An electron and two charges in a hard spheroid

Let r₁ and r₂ be the distances from z = −1 and z = 1 on the axis. An electron is kept to r₁ + r₂ < 3, with ψ = 0 on the boundary and H = −½∇² + 1/r₁ − 3/r₂, in effective atomic units. Enclose E, the lowest level with L_z = 2, in the 3D continuum.

Bounds are rounded outwards (lower ones down, upper ones up), as are the least and greatest ratios before they are added. Gaps come from the printed numbers.

Removing the wall and the repulsion gives E ≥ −1/2.

With ξ, η = (r₁ ± r₂)/2 and ψ = (x + iy)² f(ξ)g(η), 2r₁r₂(H − ε)ψ/ψ = α(ξ) + β(η), where
  αf = (1 − ξ²)f″ − 6ξf′ − (2εξ² + 4ξ)f,
  βg = (η² − 1)g″ + 6ηg′ + (2εη² − 8η)g.
For positive f and g that vanish at the wall, min α + min β ≥ 0 proves E ≥ ε, and max α + max β ≤ 0 proves E ≤ ε, since (H − ε)ψ/ψ then has one sign (Barta). Put ξ = 1 + ½t in f and η = 1 − 2t in g, with derivatives in t from now on. When a quotient's numerator and denominator are expanded in t^j(1 − t)^(n − j), it is a weighted mean of the ratios of their coefficients.

At ε = 9:
  αf = −(4t + t²)f″ − (12 + 6t)f′ − (22 + 20t + 4.5t²)f, and a finite α needs f″(1) = −(18/5)f′(1),
  f = (1 − t)(19 − 19t + 5t²) = 19 − 38t + 24t² − 5t³,
  α = (38 − 46t + 64.5t² − 14.5t³ − 22.5t⁴)/(19 − 19t + 5t²),
  with ratios 38/19 ≈ 2.000, 106/57 ≈ 1.860, 154.5/62 ≈ 2.492, 128.5/29 ≈ 4.431, 19.5/5 ≈ 3.900.
  βg = −(t − t²)g″ − (3 − 6t)g′ + (10 − 56t + 72t²)g,
  g = 4 + 9t − 11t² − 7t³ + 4t⁴ + 2t⁵,
  β = (13 + 8t − 375t² + 930t³ − 286t⁴ − 608t⁵ + 176t⁶ + 144t⁷)/(4 + 9t − 11t² − 7t³ + 4t⁴ + 2t⁵),
  with ratios 13/4 ≈ 3.250, 99/37 ≈ 2.676, −54/127 ≈ −0.425, −370/213 ≈ −1.737, 299/186 ≈ 1.608, 757/81 ≈ 9.346, 86/15 ≈ 5.733, 2/1 ≈ 2.000.
Since 1.85 − 1.74 > 0, E ≥ 9.

At ε = 12:
  αf = −(4t + t²)f″ − (12 + 6t)f′ − (28 + 26t + 6t²)f,
  f = (1 − t)(18 − 17t + 4t²) = 18 − 35t + 21t² − 4t³,
  α = (−84 − 34t + 126t² − 2t³ − 24t⁴)/(18 − 17t + 4t²),
  with ratios −84/18 ≈ −4.667, −370/55 ≈ −6.727, −480/61 ≈ −7.869, −188/29 ≈ −6.483, −18/5 ≈ −3.600.
  βg = −(t − t²)g″ − (3 − 6t)g′ + (16 − 80t + 96t²)g,
  g = 6 + 27t + 8t² − 123t³ + 17t⁴ + 187t⁵ − 160t⁶ + 39t⁷,
  β = (15 + 50t + 501t² − 3376t³ + 4947t⁴ + 6854t⁵ − 28905t⁶ + 34652t⁷ − 18480t⁸ + 3744t⁹)/(6 + 27t + 8t² − 123t³ + 17t⁴ + 187t⁵ − 160t⁶ + 39t⁷),
  with ratios 15/6 ≈ 2.500, 185/81 ≈ 2.284, 1441/440 ≈ 3.275, 2791/1193 ≈ 2.339, −98/1715 ≈ −0.057, 3874/1353 ≈ 2.863, 2056/594 ≈ 3.461, 352/146 ≈ 2.411, 46/19 ≈ 2.421, 2/1 ≈ 2.000.
Since −3.60 + 3.47 < 0, E ≤ 12.

Polynomials fitted to flatten α and β do better, and are checked exactly. Numerical solutions guide the fits and each ε. The ranges are taken at ε ≈ E, and gaps are relative to the rise 10.9 above the free level for charge 3.
degree | range of α | range of β | lower | upper | relative gap | seconds
2 | 33 | 13 | 5 | 25 | 1.8 | 0.1
3 | 0.94 | 3.6 | 9.8 | 13.1 | 0.30 | 0.2
4 | 0.67 | 2.7 | 9.9 | 11.3 | 0.13 | 0.1
6 | 0.0041 | 0.27 | 10.39 | 10.51 | 0.011 | 0.1
8 | 1.4e-5 | 0.017 | 10.4409 | 10.4472 | 5.8e-4 | 0.1
11 | 1.9e-9 | 4.0e-5 | 10.443872 | 10.443888 | 1.5e-6 | 0.2
15 | 1.9e-13 | 2.7e-8 | 10.443879968 | 10.443879979 | 1.0e-9 | 0.2
α and β approach the separation constants −1.771 and 1.771 (uncertified).

Varying the wall's ξ:
wall's ξ | lower | upper
1.35 | 16.49138 | 16.49139
1.5 | 10.44387 | 10.44389
1.7 | 6.47808 | 6.47809
1.9 | 4.35592 | 4.35593